A moment hierarchy for spins 1 on a polyhedron of 4 triangles, 6 quadrilaterals and 8 pentagons

All 22 sites have spin s = 1. H = Σ J Sᵢ·Sⱼ over 38 bonds:
J = 1 on the path 1–2–…–22, 1–11, 1–21, 2–8, 3–19, 3–20, 4–7, 5–19, 6–9, 8–10, 9–18, 10–16, 11–16, 12–15, 13–21, 14–22, 17–22, 20–22
It has 3.1×10¹⁰ states and 8 site symmetries. Enclose its ground-state energy E₀.

Bounds are rounded outwards (lower ones down, upper ones up). Gaps and percentages come from the printed bounds.

Luttinger–Tisza. As a matrix, J + diag(μ) ⪰ 0 for μ = 2.54 on {1,2,17,18}, 2.7 on {3,8,9,11,16,19,21,22}, 2.6 on {4,5,6,7,12,13,14,15} and 1.38 on {10,20}. Then H + ½Σ μSᵢ² is a sum of squares, and E₀ ≥ −½Σ μ s(s+1) = −½(4×2.54×2 + 8×2.7×2 + 8×2.6×2 + 2×1.38×2) ≥ −55.320. With s² instead, unentangled states have ⟨H⟩ ≥ −27.660.

Or split H into solvable pieces and their symmetry images, and add up the minima. S(A) sums the spins on the sites A:
  0.5 S₁·S(2,11,21) ≥ −0.5×1×(3 + 1) = −2; likewise S₂·S(1,3,8), S₁₇·S(16,18,22) and S₁₈·S(9,17,19)
  0.5 S₄·S(3,5,7) ≥ −0.5×1×(3 + 1) = −2 [8 images]
  0.5 S₃·S(2,4) ≥ −0.5×1×(2 + 1) = −1.5 [8 images]
  0.5 S(3,19,20)² ≥ 0; likewise S(8,9,10)², S(10,11,16)² and S(20,21,22)²
Pairs in several pieces get their full J: 2×0.5 = 1 on 1–2, 1–11, 3–4, 4–5, 4–7 (and pairs equivalent by symmetry). Subtract the squares' s(s+1) terms, 6×2 = 12. So E₀ ≥ −4×2 − 8×2 − 8×1.5 − 12 = −48. Luttinger–Tisza's optimum would make 0.5 S₄·S(3,5,7) ≈ −2.59, below its minimum.

Singlets on 1–11, 2–3, 4–7, 5–6, 8–10, 9–18, 12–15, 13–21, 14–22, 16–17, 19–20 give E₀ ≤ −11×2 = −22.

Matrix-product states of spin 0 keeping 10, 30, 100 and 300 multiplets (21 s) certify E₀ ≤ −35.687, −36.548, −36.691 and −36.701. From below, minimize ⟨H⟩ over moments that obey ⟨O†O⟩ ≥ 0 for O in a growing span of operators, and two commutator conditions that any ground state meets. Quadratics are Sᵢ·Sⱼ, Sᵢ×Sⱼ and the symmetric traceless tensors SᵢᵃSⱼᵇ (also with i = j). Gaps are relative to the best trial energy, −36.701:
  the identity and the 22 spins, which is Luttinger–Tisza with the best μ (39 moments, <0.1 s): E₀ ≥ −55.141, gap 50%
  + quadratics on the 38 bonds (467 moments, 0.3 s): E₀ ≥ −39.331, gap 7.2%
  + quadratics on 110 pairs within distance 2 (2053 moments, 7 s): E₀ ≥ −38.966, gap 6.2%
  + ⟨[H, Sᵢ·Sⱼ×Sₖ]⟩ = 0 on connected sites (2053 moments, 6 s): E₀ ≥ −38.947, gap 6.1%
  + ⟨[O†, [H, O]]⟩ ≥ 0 on bonds (2053 moments, 7 s): E₀ ≥ −38.893, gap 6.0%
So −1.7679 ≤ E₀/22 ≤ −1.6682. Entanglement gains at least −27.66 + 36.701 = 9.041, and the enclosure's width, 2.192, is 24% of that.

The quadratics gain 16.175 in reaching −38.966. That bound falls to −40.358 (9% of the gain lost) without Sᵢ·Sⱼ, falls to −48.067 (56% of the gain lost) without Sᵢ×Sⱼ and barely changes without the tensors.

Uncertified mean ⟨Sᵢ·Sⱼ⟩ in the last relaxation (trial state in brackets), for 62 of the 231 pairs:
  distance 1: −1.260 (−1.298) on 2 pairs like 1–2, −1.085 (−0.998) on 8 pairs like 1–11, −1.091 (−0.981) on 8 pairs like 3–4, −0.788 (−0.927) on 4 pairs like 3–19, −0.714 (−0.577) on 8 pairs like 3–20, −1.355 (−1.384) on 4 pairs like 4–5, −1.169 (−1.103) on 4 pairs like 4–7
  distance 2: 0.525 (0.604) on 8 pairs like 1–3
  distance 3: −0.206 (−0.227) on 8 pairs like 1–4
  distance 4: 0.210 (0.207) on 8 pairs like 1–5
The pieces' gap of 31% arises as the trial state's unrounded correlations give 0.5 S₁·S(2,11,21) ≈ −1.65 against −2, 0.5 S₄·S(3,5,7) ≈ −1.73 against −2, 0.5 S₃·S(2,4) ≈ −0.99 against −1.5 and 0.5 S(3,19,20)² ≈ 0.92 against 0.

With ⟨H⟩ at most the trial energy, quadratics and commutators certify that in any ground state ⟨Sᵢ·Sⱼ⟩, averaged over the 8 pairs like 3–20, is in [−1.021, −0.097], out of [−2, 1]. Likewise S(S+1) ≤ 21.8, so the total spin is at most 4.